Ground-state conditions on ⟨Z⟩ for the mixed-field Ising model on the square-kagome lattice with centred squares, J = (0.5, 1, −0.6), g = 3, h = 2

Spins 1/2 with Pauli matrices X, Y, Z sit on the infinite square-kagome lattice with centred squares. Its 2D cell has seven sites (A1 to A4, B1, B2, C), and B1(0,−1) is B1 shifted by (0,−1) cells. Each cell's 16 bonds form three symmetry classes:
class 1, J₁ = 0.5: A1–B1, A1–B2, A2–B1(0,−1), A2–B2(1,0), A3–B1(0,−1), A3–B2, A4–B1, A4–B2(1,0) (making a connected net)
class 2, J₂ = 1: A1–A3, A1–A4, A2–A3, A2–A4 (making squares)
class 3, J₃ = −0.6: A1–C, A2–C, A3–C, A4–C (spokes, making four-arm stars)
H = Σ J ZᵢZⱼ − h Σ Xᵢ − g Σ Zᵢ counts each bond once, with g = 3 and h = 2. Bound m(A), the mean of ⟨Z⟩ over the A sites, from both sides, for every periodic state that has the least energy per site, e.

Bounds and ranges are rounded outwards (lower ends down, upper ends up). Widths and percentages come from the printed numbers.

Let z₁, z₂, z₃ be the means of ⟨ZZ⟩ over each class, x(A), x(B), x(C) those of ⟨X⟩ over each letter's sites and m(A), m(B), m(C) those of ⟨Z⟩ over each letter's sites. Then e = (4/7)z₁ + (4/7)z₂ − (12/35)z₃ − (8/7)x(A) − (4/7)x(B) − (2/7)x(C) − (12/7)m(A) − (6/7)m(B) − (3/7)m(C). A ground state is stationary, ⟨[H, O]⟩ = 0 for any local O. It is also stable, ⟨P†[H, P]⟩ ≥ 0, as no local operator P can lower its energy (Bratteli–Kishimoto–Robinson). Both conditions are linear in the state, so they survive averaging over symmetries.

Call A1 site 0 and its neighbours B1, B2, A3, A4, C sites 1 to 5. Then
  [H, Z₀]/2i = 2Y₀
  [H, Y₀]/2i = 3X₀ − 2Z₀ − 0.5 X₀Z₁ − 0.5 X₀Z₂ − X₀Z₃ − X₀Z₄ + 0.6 X₀Z₅
For P = aZ₀ + ibY₀, stability reads a²(2x(A)) + 2ab(2) + b²(3m(A) + 2x(A) − z₁ − 2z₂ + 0.6 z₃) ≥ 0 for all real a and b. In particular a = ±b gives 4x(A) + 3m(A) − z₁ − 2z₂ + 0.6 z₃ + 4 ≥ 0 and 4x(A) + 3m(A) − z₁ − 2z₂ + 0.6 z₃ − 4 ≥ 0.
Stationarity of Y₀Z₁, with equivalent strings merged, is
  −0.5 x(A) + 3⟨X₀Z₁⟩ + 2⟨Y₀Y₁⟩ − 2z₁ − 0.5 ⟨X₀Z₁Z₂⟩ − ⟨X₀Z₁Z₃⟩ − ⟨X₀Z₁Z₄⟩ + 0.6 ⟨X₀Z₁Z₅⟩ = 0.

Any state bounds e from above. These repeat a unit along the given cell vectors, perhaps with commuting or disjoint gates on top, so that interval arithmetic can evaluate them on the infinite lattice.
optimized unit | repeated by | e ≤
seven unentangled spins | (1,0) (0,1) | −3.2032
seven spins with 16 commuting gates exp(−iθSᶻSᶻ), one a bond, in local axes | (1,0) (0,1) | −3.2298
one 14-site cluster | (1,1) (1,−1) | −3.2283
two 14-site clusters joined by four 4-site and two 3-site gates | (2,−2) (1,1) | −3.2314

The matrix ⟨P†Q⟩ over any list of operators is positive semidefinite in every state. A ground state averaged over symmetries keeps its energy, so entries can be equated under translations and 8 point operations, and many vanish or coincide by spin symmetries and time reversal. Optimizing over the remaining entries, or moments, is a semidefinite program, whose dual certificate is verified in interval arithmetic. Lists are centred on A1, B1 and C, with 1 included, and reach is the sum of an operator's sites' distances from the centre, in bonds. This positivity uses X, Y, Z to reach 2 (39+45+27); H's own bond strings to reach 4 (22+28+16); other Pauli strings on bonds to reach 2 (72+48+64). Stability uses X, Y, Z to reach 1 (18+15+15); bond strings to reach 1 (45+36+36). The equations come from those short products O of two listed operators whose commutator needs no new moment. Each row minimizes and maximizes m(A), and also e where no trial energy is assumed.
row | constraints | moments | equations | m(A) | width, of the possible 2 | e | seconds for m(A)
1 | positivity, and e at most the unentangled state's | 1161 | 0 | 0.453 to 0.728 | 14% | ≥ −3.2316 | 3
2 | positivity, and e at most the best trial state's | 1161 | 0 | 0.588 to 0.605 | 0.85% | ≥ −3.2316 | 3
3 | positivity and stationarity, with no trial state | 1161 | 73 | −0.946 to 0.735 | 84% | −3.2315 to 4.3199 | 2
4 | row 3, and stability for P on one site | 1161 | 73 | 0.582 to 0.598 | 0.80% | −3.2315 to −3.2020 | 3
5 | row 3, and stability for sums of one-site operators | 1161 | 73 | 0.595 to 0.597 | 0.10% | −3.2315 to −3.2299 | 3
6 | row 5, with bond strings in those sums | 1293 | 119 | 0.596 to 0.597 | 0.050% | −3.2315 to −3.2313 | 6
7 | row 6 without stationarity | 1293 | 0 | 0.595 to 0.597 | 0.10% | −3.2316 to −3.2312 | 5
8 | row 6, and e at most the best trial state's | 1293 | 119 | 0.596 to 0.597 | 0.050% | ≥ −3.2315 | 6
9 | row 8 with longer lists | 3577 | 162 | 0.596 to 0.597 | 0.050% | ≥ −3.2315 | 52

A row inherits any bound of a row whose constraints it includes, where that is tighter than its own solve gave. Row 9 takes H's own bond strings to reach 5 (38+40+24); products of spins two steps apart to reach 2 (117+126+54) for positivity. The trial energy alone (row 2) leaves a window of 0.017, stability and stationarity alone (row 6) leave 0.001, and together (row 8) they leave 0.001.

The rows' certificates aren't printed. Row 3 gives the best lower bound on e, and a trial state the best upper one. So −3.2315 ≤ e ≤ −3.2314. Diagonalizing 14 sites with periods (1,1) (1,−1) gives an uncertified −3.2315.
The result is 0.596 ≤ m(A) ≤ 0.597, from row 6. The unentangled state has 0.632, which is ruled out, and the best trial state has 0.596. Row 8 also bounds other symmetry-averaged means:
mean | proved range
z₁ | 0.360 to 0.361
z₂ | 0.289 to 0.291
z₃ | 0.548 to 0.549
ZZ on A1–A2 (2 steps apart) | 0.375 to 0.378
ZZ on A1–B1(0,−1) (2 steps apart) | 0.391 to 0.394
ZZ on A1–C(−1,0) (3 steps apart) | 0.540 to 0.542

At other fields, row 6 needs no trial state to give:
h | m(A) | e | width of e's range, relative to its lower end
0.5 | 0.844 to 0.846 | −2.3245 to −2.3243 | 0.0086%
1 | 0.727 to 0.729 | −2.5764 to −2.5761 | 0.012%
1.5 | 0.653 to 0.654 | −2.8854 to −2.8851 | 0.010%
2.5 | 0.548 to 0.549 | −3.6051 to −3.6049 | 0.0055%
3 | 0.507 to 0.508 | −3.9998 to −3.9996 | 0.0050%
4 | 0.439 to 0.440 | −4.8357 to −4.8355 | 0.0041%